The hyperfine ground state of an organic triplet with 18 nuclei

A spin 1, S₁, has H = Σ A S₁·I (model values, MHz) with 2 × ¹³C (I = 1/2, A = 50), 4 × ¹H (I = 1/2, A = 20), 2 × ¹⁴N (I = 1, A = 15), 2 × ¹⁴N (I = 1, A = 12), 4 × ¹H (I = 1/2, A = 8) and 4 × ¹H (I = 1/2, A = −30). Bound the lowest energy E₀.

Bounds are rounded outwards (lower ones down, upper ones up), term by term in the sums for δ. Errors come from the printed bounds.

E₀ is at least the sum of the minima of H's parts, and for spins a ≤ b a dot product lies between −a(b+1) and ab. Nucleus by nucleus, E₀ ≥ −2×50×(1/2)×(1 + 1) − 4×20×(1/2)×(1 + 1) − 2×15×1×(1 + 1) − 2×12×1×(1 + 1) − 4×8×(1/2)×(1 + 1) − 4×30×1×(1/2) = −380.

Call the groups' total spins S₂ to S₇. A star of bonds has no sign problem, so by Perron–Frobenius the ground state has each at its largest size, K = 2×1/2 = 1 for S₂, 4×1/2 = 2 for S₃, 2×1 = 2 for S₄, 2×1 = 2 for S₅, 4×1/2 = 2 for S₆ and 4×1/2 = 2 for S₇. Lieb–Mattis gives its total spin, S = |1 + 2 + 2 + 2 + 2 − 2 − 1| = 6. The collinear state gives E₀ ≤ −1×(50×1 + 20×2 + 15×2 + 12×2 + 8×2 + 30×2) = −220, and group by group E₀ ≥ −50×1×(1 + 1) − 20×1×(2 + 1) − 15×1×(2 + 1) − 12×1×(2 + 1) − 8×1×(2 + 1) − 30×1×2 = −325.

Slice the couplings into nested layers, each with one coupling to a sum of spins S(…):
  30 S₁·S₂ ≥ −30×1×(1 + 1) = −60
  5 S₁·S(2,3) ≥ −5×1×(3 + 1) = −20
  3 S₁·S(2,3,4) ≥ −3×1×(5 + 1) = −18
  4 S₁·S(2,3,4,5) ≥ −4×1×(7 + 1) = −32
  8 S₁·S(2…6) ≥ −8×1×(9 + 1) = −80
  −30 S₁·S₇ ≥ −30×1×2 = −60
So E₀ ≥ −270.

The negative couplings give at least −60, and the positive ones can be treated better. Split S₁ into 2 spins 1/2, and minimize each alone. For spin 1/2 and A > 0 the ground state has every group up and the central spin down, mixed with single flip-flops. Its energy is −ΣAK/2 − δ, where the secular equation reads δ = Σ A²K/(2ΣAK + 2δ − A). Here 2ΣAK = 320 and A²K = 50²×1 = 2500, 20²×2 = 800, 15²×2 = 450, 12²×2 = 288, 8²×2 = 128. The right side falls with δ, so upper and lower bounds alternate, starting from half the largest A:
  δ ≤ 25 gives δ ≥ 2500/320 + 800/350 + 450/355 + 288/358 + 128/362 ≥ 7.81 + 2.28 + 1.26 + 0.8 + 0.35 = 12.5
  δ ≥ 12.5 gives δ ≤ 2500/295 + 800/325 + 450/330 + 288/333 + 128/337 ≤ 8.48 + 2.47 + 1.37 + 0.87 + 0.38 = 13.57
  δ ≤ 13.57 gives δ ≥ 2500/297.14 + 800/327.14 + 450/332.14 + 288/335.14 + 128/339.14 ≥ 8.413 + 2.445 + 1.354 + 0.859 + 0.377 = 13.448
  δ ≥ 13.448 gives δ ≤ 2500/296.896 + 800/326.896 + 450/331.896 + 288/334.896 + 128/338.896 ≤ 8.421 + 2.448 + 1.356 + 0.86 + 0.378 = 13.463
So E₀ ≥ −60 − 2×(320/4 + 13.463) = −246.926.

From above, couple spins of sizes a and b to c (a ⊗ b → c), step by step. In a coupled state Sᵢ acts as gᵢS(X) (projection theorem), with g = 1 at first. Joining X to Y adds the energy G times the product S(X)·S(Y), where G = Σ A gᵢgⱼ over the bonds between them:
  Align S(1,7) to 3: g = 1/3 for spin 1 and 2/3 for spin 2, inner bonds −30×2 = −60.
  Align S(2…6) to 9: g = 1/9 for spin 1 and 2/9 for spin 2.
  S(1,7) with S(2…6), 3 ⊗ 9 → 6: product (42 − 12 − 90)/2 = −30, G = 50×(1/9)×(1/3) + 20×(2/9)×(1/3) + 15×(2/9)×(1/3) + 12×(2/9)×(1/3) + 8×(2/9)×(1/3) = 160/27, energy −1600/9.
So E₀ ≤ −60 − 1600/9 = −2140/9, with S = 6.

Diagonalizing 722 states certifies −244.20 ≤ E₀ ≤ −244.19 MHz. Measured from the upper end, and relative to the 24.19 that it gains below the collinear state, the errors are 561% for nuclei, 334% for groups, 107% for layers, 11% for δ and 27% for the coupled state. At total Sᶻ = 6, ⟨Sᶻ⟩ ≈ −0.818 for S₁, 0.854 for S₂, 1.869 for S₃, 1.904 for S₄, 1.927 for S₅, 1.958 for S₆ and −1.694 for S₇.